The mixture A₅B₂C in a one-dimensional trap, with contact forces

Five bosons A of mass 2, two bosons B of mass 2 and one particle C of mass 1 move in ℝ, each with p²/2m + ½mx² (ħ = ω = 1). A pair at distance r has V = 0.25δ(r) for AA, V = 0.25δ(r) for AB, V = −0.5δ(r) for AC, V = 0.5δ(r) for BB and V = −0.25δ(r) for BC. E is the ground-state energy.

Bounds, including those on the pairs' levels, are rounded outwards (lower ones down, upper ones up). The gap and percentages come from the printed numbers.

The total mass is 10 + 4 + 1 = 15. Post's identity makes H − 1/2 a sum of pair terms ½wp² + ½kr² + V, with k = mm′/15 and w = (m + m′)²/(15mm′). For gδ(r) the lowest level is η√(wk), where 2Γ(¾ − η/2)/Γ(¼ − η/2) = −γ and γ = g/(w³k)^¼.
pair | number | k | w | √(wk) | γ | η | level ≥
AA | 10 | 4/15 | 4/15 | 0.26667 | 0.9375 | 0.87591 | 0.2335
AB | 10 | 4/15 | 4/15 | 0.26667 | 0.9375 | 0.87591 | 0.2335
AC | 5 | 2/15 | 3/10 | 0.2000 | −2.04124 | −2.0277 | −0.4056
BB | 1 | 4/15 | 4/15 | 0.2667 | 1.875 | 1.0662 | 0.2843
BC | 2 | 2/15 | 3/10 | 0.2000 | −1.02062 | −0.3669 | −0.0734
So E ≥ 0.5 + 10 × 0.2335 + 10 × 0.2335 − 5 × 0.4056 + 0.2843 − 2 × 0.0734 = 3.2795.

The internal kinetic energy of A₅ and B₂ can be reshared, since any normalized mix of pᵢ − P/N, pⱼ − P′/N′ and two species' relative momentum is conjugate to r, with P and P′ their total momenta. A share s from N bosons of total mass M gives like pairs w = 4s/M, and n unlike pairs √w = Σ√(s(N − 1)²/Mn) + √((M + M′)²/15MM′n). A gives 0.41 (was 2/3) to AA, 0.15 (was 4/15) to AB and 0.44 (was 1/15) to AC; B gives 0.49 (was 2/3) to AB, 0.28 (was 4/15) to BB and 0.23 (was 1/15) to BC (60 ms to optimize).
pair | w, rounded down | √(wk) | γ | η | level ≥
AA | 0.41 × 2/5 ≥ 0.16400 | 0.2091 | 1.350 | 0.9744 | 0.2037
AB | [√(0.15 × 4/25) + √(0.49 × 1/40) + √(49/1500)]² ≥ 0.19921 | 0.2305 | 1.1667 | 0.9341 | 0.2153
AC | [√(0.44 × 8/25) + √(121/750)]² ≥ 0.60356 | 0.28368 | −1.20836 | −0.60486 | −0.1716
BB | 0.28 × 1 ≥ 0.28000 | 0.27325 | 1.80763 | 1.05602 | 0.2885
BC | [√(0.23 × 1/8) + √(5/24)]² ≥ 0.39186 | 0.2286 | −0.83533 | −0.1589 | −0.0364
Now E ≥ 0.5 + 10 × 0.2037 + 10 × 0.2153 − 5 × 0.1716 + 0.2885 − 2 × 0.0364 = 4.0477.

From above take exp(−½Σar²), with a = 0.18 for AA, 0.18 for AB, 0.31 for AC, 0.088 for BB and 0.19 for BC. A pair has ⟨r²⟩ = (1/2)R and ⟨δ⟩ = 1/√(πR), where R is its resistance in a network of conductances a. Modes within A have stiffness 5 × 0.18 + 2 × 0.18 + 1 × 0.31 = 1.57 and within B have stiffness 5 × 0.18 + 2 × 0.088 + 1 × 0.19 = 1.266. Energies are rounded up.
pair | R | (1/4)a(1/m + 1/m′) | (1/4)kR | ⟨V⟩ | all such pairs
AA | 2/1.57 ≈ 1.274 | 0.0450 | 0.0850 | 0.1250 | 2.5500
AB | (4/5)/1.57 + (1/2)/1.266 + 1/2.105 ≈ 1.380 | 0.0450 | 0.0920 | 0.1201 | 2.5710
AC | (4/5)/1.57 + 1/1.864 ≈ 1.046 | 0.1163 | 0.0349 | −0.2758 | −0.6230
BB | 2/1.266 ≈ 1.580 | 0.0220 | 0.1054 | 0.2245 | 0.3519
BC | (1/2)/1.266 + 1/1.213 ≈ 1.219 | 0.0713 | 0.0407 | −0.1277 | −0.0314
With the centre of mass, E ≤ 5.3185.

So 4.0477 ≤ E ≤ 5.3185. The gap 1.2708 is 29% of the trial state's Σ|⟨V⟩| = 4.31, and resharing closed 38% of Post's. Gaussians of the unrounded widths overshoot the reshared levels by totals of 0.3848 for AA, 0.3290 for AB, 0.3747 for AC, 0.0857 for BB and 0.0595 for BC, leaving 0.0371 for the trial state's extra kinetic energy and rounding. Repulsion wins, as E is above the free 4.

Changing only AB gives:
V for AB | A's share to AB | Post | reshared | upper
−0.25δ(r) | 0.38 | 0.223 | 0.993 | 2.597
0.125δ(r) | 0.12 | 2.867 | 3.661 | 4.701
0.5δ(r) | 0.21 | 3.787 | 4.508 | 6.446